A one-dimensional cluster ABCD with contact forces

The real line holds one particle A of mass 1, one particle B of mass 4, one particle C of mass 1 and one particle D of mass 2. H = Σpᵢ²/2mᵢ + Σgᵢⱼδ(xᵢ − xⱼ) over six pairs (ħ = 1), where g(AB) = −1, g(AC) = 0, g(AD) = −3, g(BC) = −1, g(BD) = −3 and g(CD) = −2. Is ABCD stable, and where is the bottom E of its spectrum?

Decimal bounds, including those on the margin of stability, are rounded outwards (lower ones down, upper ones up). Percentages come from the printed bounds.

A pair of reduced mass μ has the cusp exp(−κ|x|), with κ = −μg: κ(AB) = 1 × 4/5 = 4/5, κ(AC) = 0 × 1/2 = 0, κ(AD) = 3 × 2/3 = 2, κ(BC) = 1 × 4/5 = 4/5, κ(BD) = 3 × 4/3 = 4 and κ(CD) = 2 × 2/3 = 4/3. So AB is bound at −½ × 4/5 × 1 = −2/5, AD is bound at −½ × 2 × 3 = −3, BC is bound at −½ × 4/5 × 1 = −2/5, BD is bound at −½ × 4 × 3 = −6 and CD is bound at −½ × 4/3 × 2 = −4/3.

Hall–Post: the internal kinetic energy is the sum of the pairs' relative ones with weights (mᵢ + mⱼ)/8, and each weight divides that pair's energy. That gives E ≥ −(2/5)/(5/8) − 3/(3/8) − (2/5)/(5/8) − 6/(3/4) − (4/3)/(3/8) = −4688/225 ≥ −20.8356.

Barta: E is at least the least Hψ/ψ of any positive ψ. The product ψ of the six cusps cancels every δ, and decays in each gap at the rate a = Σκ of the pairs spanning it. With vᵢ = −∂ᵢ ln ψ/mᵢ, the twelve orderings up to reflection have
ordering | a | v | Hψ/ψ = −Σ½mv² | probability
ABCD | 14/5, 34/5, 22/3 | −14/5, −1, −8/15, 11/3 | −1463/75 | 0.0470
ABDC | 14/5, 34/5, 32/15 | −14/5, −1, 7/3, 32/15 | −341/25 | 0.1615
ACBD | 14/5, 74/15, 22/3 | −14/5, −32/15, −3/5, 11/3 | −509/25 | 0.0647
ACDB | 14/5, 74/15, 28/5 | −14/5, −32/15, −1/3, 7/5 | −767/75 | 0.0848
ADBC | 14/5, 92/15, 32/15 | −14/5, −5/3, 1, 32/15 | −823/75 | 0.1790
ADCB | 14/5, 92/15, 28/5 | −14/5, −5/3, 8/15, 7/5 | −269/25 | 0.0682
BACD | 28/5, 34/5, 22/3 | −7/5, −6/5, −8/15, 11/3 | −1367/75 | 0.0235
BADC | 28/5, 34/5, 32/15 | −7/5, −6/5, 7/3, 32/15 | −309/25 | 0.0807
BCAD | 28/5, 92/15, 22/3 | −7/5, −8/15, −6/5, 11/3 | −1367/75 | 0.0260
BDAC | 28/5, 74/15, 32/15 | −7/5, 1/3, 14/5, 32/15 | −767/75 | 0.1113
CABD | 32/15, 74/15, 22/3 | −32/15, −14/5, −3/5, 11/3 | −509/25 | 0.0850
CBAD | 32/15, 92/15, 22/3 | −32/15, −1, −6/5, 11/3 | −461/25 | 0.0683
The least value, in ACBD and CABD, proves E ≥ −509/25 = −20.3600. The probabilities go as 1/Πa, and averaging with their unrounded values gives E ≤ −14.0305.

The v need not be a gradient. Squaring ∂ᵢ + mᵢvᵢ proves E ≥ −max Σ½mv² whenever the separation speeds of two neighbours, before and after their exchange, add up to at least −2g: 2 for AB, 0 for AC, 6 for AD, 2 for BC, 6 for BD and 4 for CD. The optimum rounds to this, with v reversed and negated in mirror images.
ordering | v | Σ½mv²
ABCD | −2.43, −0.87, −0.39, 3.14 | 14.4019
ABDC | −2.85, −1.04, 2.17, 2.64 | 14.41815
ACBD | −2.45, −1.94, −0.42, 3.03 | 14.41675
ACDB | −3.09, −2.36, −0.79, 1.76 | 14.37815
ADBC | −3.56, −1.66, 1.13, 2.32 | 14.3374
ADCB | −3.6, −1.69, 0.74, 1.55 | 14.4149
BACD | −1.3, −0.86, −0.4, 3.25 | 14.3923
BADC | −1.5, −1.31, 2.33, 2.68 | 14.37815
BCAD | −1.32, −0.39, −0.85, 3.24 | 14.4197
BDAC | −1.75, 0.76, 3.12, 2.39 | 14.42585
CABD | −1.9, −2.41, −0.45, 3.04 | 14.35565
CBAD | −1.98, −0.91, −0.87, 3.23 | 14.42775
In ADBC, for instance, AD has 1.9 + 4.1 = 6 with DABC, DB has 2.79 + 3.21 = 6 with ABDC and BC has 1.19 + 0.81 = 2 with ADCB. Hence E ≥ −14.42775.

For an upper bound, let the rate in a gap depend freely on the two groups that it separates: a = 3 for A–BCD, 6.1 for B–ACD, 2.3 for C–ABD, 6.8 for D–ABC, 6.9 for AB–CD, 5 for AC–BD and 6.3 for AD–BC.
ordering | probability | v | Σ½mv² | contacts Σga
ABCD | 0.0525 | −3, −0.975, 0.1, 3.4 | 17.97 | −3 − 6.9 − 13.6 = −23.5
ABDC | 0.1552 | −3, −0.975, 2.3, 2.3 | 14.34 | −3 − 20.7 − 4.6 = −28.3
ACBD | 0.0724 | −3, −2, −0.45, 3.4 | 18.47 | −5 − 20.4 = −25.4
ACDB | 0.0807 | −3, −2, −0.55, 1.525 | 11.45 | −10 − 18.3 = −28.3
ADBC | 0.1699 | −3, −1.65, 1, 2.3 | 11.87 | −9 − 18.9 − 2.3 = −30.2
ADCB | 0.0641 | −3, −1.65, 0.2, 1.525 | 11.89 | −9 − 12.6 − 6.1 = −27.7
BACD | 0.0258 | −1.525, −0.8, 0.1, 3.4 | 16.54 | −6.1 − 13.6 = −19.7
BADC | 0.0763 | −1.525, −0.8, 2.3, 2.3 | 12.91 | −6.1 − 20.7 − 4.6 = −31.4
BCAD | 0.0283 | −1.525, −0.2, −0.5, 3.4 | 16.36 | −6.1 − 20.4 = −26.5
BDAC | 0.1053 | −1.525, 0.55, 2.7, 2.3 | 11.24 | −18.3 − 15 = −33.3
CABD | 0.0945 | −2.3, −2.7, −0.45, 3.4 | 18.26 | −5 − 20.4 = −25.4
CBAD | 0.0750 | −2.3, −1, −0.5, 3.4 | 16.33 | −2.3 − 6.3 − 20.4 = −29
The unrounded entries give E ≤ −14.1754, and sums of 3, 8 and 24 such functions give −14.1941, −14.2358 and −14.2575 (0.83 s).

Against E ≤ −14.2575, relative gaps are 46% for Hall–Post, 43% for Barta and 0.95% for the unrounded v, whose bound is −14.3927 (20 ms). Uncertified, the optimum's multipliers (and the trial state) give probability 0.152 (0.162) to ADBC, 0.150 (0.154) to ABDC and 0.095 (0.102) to BDAC, the trial state's three likeliest orderings, while ⟨δ⟩ is 2.10 (2.17) for AB, 1.22 (1.27) for AC, 2.54 (2.49) for AD, 1.79 (1.83) for BC, 4.45 (4.41) for BD and 1.97 (1.91) for CD.

The same bound on the fragments gives thresholds of at least −11.2575 for C + ABD, at least −9.0465 for A + BCD, −6 for AC + BD, at least −4.4430 for B + ACD, −17/5 for AD + BC, −26/15 for AB + CD and at least −0.8082 for D + ABC. So ABCD is stable, by at least 3.0000, or about 21% of |E|.